Vibrational levels v = 0 to 6 of ²⁰³Tl³⁴S

The ²Σ⁺ state of ²⁰³Tl³⁴S, not rotating and with electron spin ignored, is modelled in cm⁻¹ on the whole line by

H = −1.304 d²/dx² + V, V = 16490y² − 100y³ + 2300y⁴ + 1200y⁵ + 2000y⁶, y = 1 − e⁻ˣ < 1.

Here x = 1.5(r − 2.39) for a bond length r in Å, and the reduced mass 29.098 u gives the kinetic coefficient K = 1.304. V was fitted to CCSD(T)/def2-TZVPP energies from 2.18 to 2.78 Å (rms error 0.4 cm⁻¹ about its unrounded minimum) and made to keep a single well outside that range; the rounded numbers define H.

Enclose the eigenvalues E₀ < … < E₆. Could a single Morse curve have these 7 levels? All claims are about this model, not about experiment.

Bounds, including derived ones and any figure marked "at least", are rounded outwards (lower ones down, upper ones up). Unless stated otherwise, widths and differences come from the printed numbers.

A lower bound on E₆ from a trial function needs one on E₇ first. The Morse curve M = 16800y² − 11 lies under V, since V − M ≈ 11 − 310y² − 100y³ + 2300y⁴ + 1200y⁵ + 2000y⁶ is never negative for y ≤ 1 (Sturm's theorem). Its levels, 296.0216(v + ½) − 1.304(v + ½)² − 11, are lower bounds by the min–max principle: E₀ ≥ 136.6, E₁ ≥ 430.0, E₂ ≥ 720.9, E₃ ≥ 1009.1, E₄ ≥ 1294.6, E₅ ≥ 1577.6, E₆ ≥ 1858.0 and E₇ ≥ 2135.8.

As trial functions take φ_v = exp(−(112.9 − v)x − 113.4e⁻ˣ) L_v^(225.8 − 2v)(226.8e⁻ˣ), with L a Laguerre polynomial. They are the eigenfunctions of a Morse curve close to 16769y², and their mean energies ε and variances σ² are rational. Kato's inequalities, ε − σ²/(β − ε) ≤ E_v ≤ ε + σ²/(ε − α) for E_(v−1) ≤ α < ε < β ≤ E_(v+1), pass each level's best bound so far to its neighbour. Going down, the first step is 1863.43642 − 17.121/(2135.8 − 1863.43642) for E₆. Going up from E₀ ≤ 146.4520, the first step is 437.66247 + 3.8671/291.21047 for E₁.

v | ε | σ² | lower | upper
0 | 146.45190 | 1.866 | 146.4454 | 146.4520
1 | 437.66247 | 3.8671 | 437.6490 | 437.6758
2 | 726.81974 | 6.8254 | 726.7959 | 726.8434
3 | 1013.95037 | 8.6368 | 1013.9200 | 1013.9805
4 | 1299.08019 | 9.1451 | 1299.0478 | 1299.1123
5 | 1582.23416 | 10.440 | 1582.1970 | 1582.2711
6 | 1863.43642 | 17.121 | 1863.3735 | 1863.4974

Lehmann's method uses all functions at once: if (H − λ)(H − 2135.8) is negative on a j-dimensional space, at least j levels lie between λ and 2135.8, and as at most 7 lie below that, E_(7−j) > λ. Take exp(−(106.9 + k)x − 113.4e⁻ˣ) for k = 0, …, N − 1, which span φ₀ to φ₆ at N = 7. With Ritz values from above, the widths for some of the levels, in parts per million of the fundamental (291.2 cm⁻¹), are as follows. The first row is the table above, and the others are taken before rounding. Only the first row's time includes optimizing the exponents.

functions | E₀ | E₁ | E₃ | E₄ | E₅ | E₆ | time
one each | 23 | 92 | 210 | 220 | 250 | 430 | 700 ms
N = 7 | <0.001 | 0.027 | 4.0 | 18 | 45 | 190 | 7 ms
N = 11 | <0.001 | <0.001 | <0.001 | 0.0015 | 0.012 | 14 | 10 ms
N = 15 | <0.001 | <0.001 | <0.001 | <0.001 | <0.001 | 0.0018 | 10 ms

For v = 4, ε is provably below E_v (by 0.0018), so the mean alone would have been a false upper bound. The best of these enclosures for ²⁰³Tl³⁴S, rounded outwards, are:

v | E_v | E_v − 2E_(v−1) + E_(v−2)
0 | [146.44869, 146.44870] | –
1 | [437.65594, 437.65595] | –
2 | [726.81505, 726.81506] | [−2.04816, −2.04812]
3 | [1013.94968, 1013.94969] | [−2.02450, −2.02446]
4 | [1299.08200, 1299.08201] | [−2.00233, −2.00229]
5 | [1582.23273, 1582.23274] | [−1.98161, −1.98157]
6 | [1863.42120, 1863.42121] | [−1.96228, −1.96224]

A Morse spectrum has equal second differences, so these levels are not one. Extrapolating it from the lowest three gives 15E₂ − 24E₁ + 10E₀ for v = 6. That lies in [1862.96985, 1862.97034], and is too low by at least 0.45 cm⁻¹.

Gaps and ratios use the printed bounds unless stated. Intermediate decimals and uncertified values are each rounded from full precision.